Completing the square for a three-term power-law potential in two dimensions

(a) A particle in two dimensions has H = −∇² + V with V = r²/2 + r − 1/r (ħ²/2m = 1). E₀ is its lowest energy. Bound E₀ from below by factorizing H, and from above by a trial state.
(b) As in (a), with V = r²/2 + r − 2/r.
(c) As in (a), with V = r²/2 + r − 4/r.

Bounds are rounded outwards (lower ones down, upper ones up). Gaps, and the percentages by which bounds miss, come from the rounded numbers as printed.

(a) The ground state has no node, so work among radial states. Here ∇²ψ = ψ″ + ψ′/r, with weight r.

For real W(r), integrating ‖ψ′ + Wψ‖² by parts gives H = A†A + U, with A = d/dr + W and U = V + div W − W², where div W = W′ + W/r (it is enough to treat ψ that vanish near r = 0). As A†A ≥ 0, E₀ ≥ inf U, and a number lies under U if the difference can be written with no negative term.

With W = a, U = r²/2 + r − a² + (a − 1)/r, and inf U is largest near a = 1.23. For W = 4/3,
  div W = 4/(3r) and W² = 16/9
  U = r²/2 + r − 16/9 + 1/(3r)
  r(U + 1/2) = r³/2 + r² − 23r/18 + 1/3 = (r − 1/2)²(r/2 + 167/144) + (49/144)(r − 5/14)² ≥ 0
so E₀ ≥ −1/2 = −0.5.

With W = br + a, U = (1/2 − b²)r² + (1 − 2ab)r + 2b − a² + (a − 1)/r, and inf U is largest near a = 1.00 and b = 0.599. For W = 3r/5 + 1,
  div W = 6/5 + 1/r and W² = 9r²/25 + 6r/5 + 1
  U = 7r²/50 − r/5 + 1/5
  U − 9/70 = 7r²/50 − r/5 + 1/14 = (7/50)(r − 5/7)² ≥ 0
so E₀ ≥ 9/70 > 0.128.

Upper bound. The mean energy of any trial state is at least E₀. The state ψ = e^(−ar) has ⟨rⁿ⁺¹⟩/⟨rⁿ⟩ = (n + 2)/(2a), and kinetic energy a². So ⟨H⟩ = a² + 3/(4a²) + 1/a − 2a, which has a minimum near a = 1.47, and a = 3/2 gives E₀ ≤ 9/4 + 1/3 + 2/3 − 3 = 1/4 = 0.25.

A more flexible state does better. Take ψ = (1 + 3r/2)φ with φ = e^(−9r/4), so that ψ′/φ = −27r/8 − 3/4. Averaging over the normalized φ², ⟨rⁿ⁺¹⟩/⟨rⁿ⟩ = 2(n + 2)/9, so ⟨1/r⟩ = 9/2, ⟨r⟩ = 4/9, ⟨r²⟩ = 8/27, ⟨r³⟩ = 64/243 and ⟨r⁴⟩ = 640/2187. Then
  norm = ⟨9r²/4 + 3r + 1⟩ = 2/3 + 4/3 + 1 = 3
  kinetic = ⟨729r²/64 + 81r/16 + 9/16⟩ = 27/8 + 9/4 + 9/16 = 99/16
  potential = ⟨9r⁴/8 + 15r³/4 + 7r²/2 − 5r/4 − 3 − 1/r⟩ = 80/243 + 80/81 + 28/27 − 5/9 − 3 − 9/2 = −2771/486
and E₀ ≤ (99/16 − 2771/486)/3 = 1889/11664 < 0.162.

So 0.128 ≤ E₀ ≤ 0.162, a gap of 1.7% of the kinetic energy (2.00). Numerically (uncertified) E₀ ≈ 0.1515. On the same scale the lower bounds −0.500 and 0.128 miss it by 33% and 1.2%, and the upper bounds 0.250 and 0.162 by 4.9% and 0.53%. In the numerical state, and for the last W, ⟨A†A⟩ makes up 1% of E₀ − 9/70 and ⟨U − 9/70⟩ the other 99%.

(b) With W = a, U = r²/2 + r − a² + (a − 2)/r, and inf U is largest near a = 2.07. For W = 17/8,
  div W = 17/(8r) and W² = 289/64
  U = r²/2 + r − 289/64 + 1/(8r)
  r(U + 19/5) = r³/2 + r² − 229r/320 + 1/8 = (r − 1/4)²(r/2 + 1) + (1/4)(r − 1/2)² + r/320 ≥ 0
so E₀ ≥ −19/5 = −3.8.

With W = br + a, U = (1/2 − b²)r² + (1 − 2ab)r + 2b − a² + (a − 2)/r, and inf U is largest near a = 2.00 and b = 0.339. For W = r/3 + 2,
  div W = 2/3 + 2/r and W² = r²/9 + 4r/3 + 4
  U = 7r²/18 − r/3 − 10/3
  U + 143/42 = 7r²/18 − r/3 + 1/14 = (7/18)(r − 3/7)² ≥ 0
so E₀ ≥ −143/42 > −3.405.

Upper bound. The state ψ = e^(−ar) has ⟨rⁿ⁺¹⟩/⟨rⁿ⟩ = (n + 2)/(2a), and kinetic energy a². So ⟨H⟩ = a² + 3/(4a²) + 1/a − 4a, which has a minimum near a = 2.18, and a = 9/4 gives E₀ ≤ 81/16 + 4/27 + 4/9 − 9 = −1445/432 < −3.344.

So −3.405 ≤ E₀ ≤ −3.344, a gap of 1.3% of the kinetic energy (4.69). Numerically (uncertified) E₀ ≈ −3.3693. On the same scale the lower bounds −3.800 and −3.405 miss it by 9.2% and 0.76%, and the upper by 0.54%. In the numerical state, and for the last W, ⟨A†A⟩ makes up 2% of E₀ + 143/42 and ⟨U + 143/42⟩ the other 98%.

(c) With W = a, U = r²/2 + r − a² + (a − 4)/r, and inf U is largest near a = 4.02. For W = 121/30,
  div W = 121/(30r) and W² = 14641/900
  U = r²/2 + r − 14641/900 + 1/(30r)
  r(U + 1271/80) = r³/2 + r² − 1369r/3600 + 1/30 = (r − 1/6)²(r/2 + 813/800) + (361/2400)(r − 7/38)² ≥ 0
so E₀ ≥ −1271/80 = −15.8875.

With W = br + a, U = (1/2 − b²)r² + (1 − 2ab)r + 2b − a² + (a − 4)/r, and inf U is largest near a = 4.00 and b = 0.154. For W = 3r/20 + 4,
  div W = 3/10 + 4/r and W² = 9r²/400 + 6r/5 + 16
  U = 191r²/400 − r/5 − 157/10
  U + 30027/1910 = 191r²/400 − r/5 + 4/191 = (191/400)(r − 40/191)² ≥ 0
so E₀ ≥ −30027/1910 > −15.72095.

Upper bound. The state ψ = e^(−ar) has ⟨rⁿ⁺¹⟩/⟨rⁿ⟩ = (n + 2)/(2a), and kinetic energy a². So ⟨H⟩ = a² + 3/(4a²) + 1/a − 8a, which has a minimum near a = 4.04, and a = 65/16 gives E₀ ≤ 4225/256 + 192/4225 + 16/65 − 65/2 < −15.70449.

A more flexible state does better. Take ψ = (1 + r/2)φ with φ = e^(−9r/2), so that ψ′/φ = −9r/4 − 4. Averaging over the normalized φ², ⟨rⁿ⁺¹⟩/⟨rⁿ⟩ = (n + 2)/9, so ⟨1/r⟩ = 9, ⟨r⟩ = 2/9, ⟨r²⟩ = 2/27, ⟨r³⟩ = 8/243 and ⟨r⁴⟩ = 40/2187. Then
  norm = ⟨r²/4 + r + 1⟩ = 1/54 + 2/9 + 1 = 67/54
  kinetic = ⟨81r²/16 + 18r + 16⟩ = 3/8 + 4 + 16 = 163/8
  potential = ⟨r⁴/8 + 3r³/4 + 3r²/2 − 4 − 4/r⟩ = 5/2187 + 2/81 + 1/9 − 4 − 36 = −87178/2187
and E₀ ≤ (163/8 − 87178/2187)/(67/54) < −15.70586.

So −15.72095 ≤ E₀ ≤ −15.70586, a gap of 0.093% of the kinetic energy (16.3). Numerically (uncertified) E₀ ≈ −15.706031. On the same scale the lower bounds −15.88750 and −15.72095 miss it by 1.1% and 0.092%, and the upper bounds −15.70449 and −15.70586 by 0.0095% and 0.0010%. In the numerical state, and for the last W, ⟨A†A⟩ makes up under 1% of E₀ + 30027/1910 and ⟨U + 30027/1910⟩ the rest.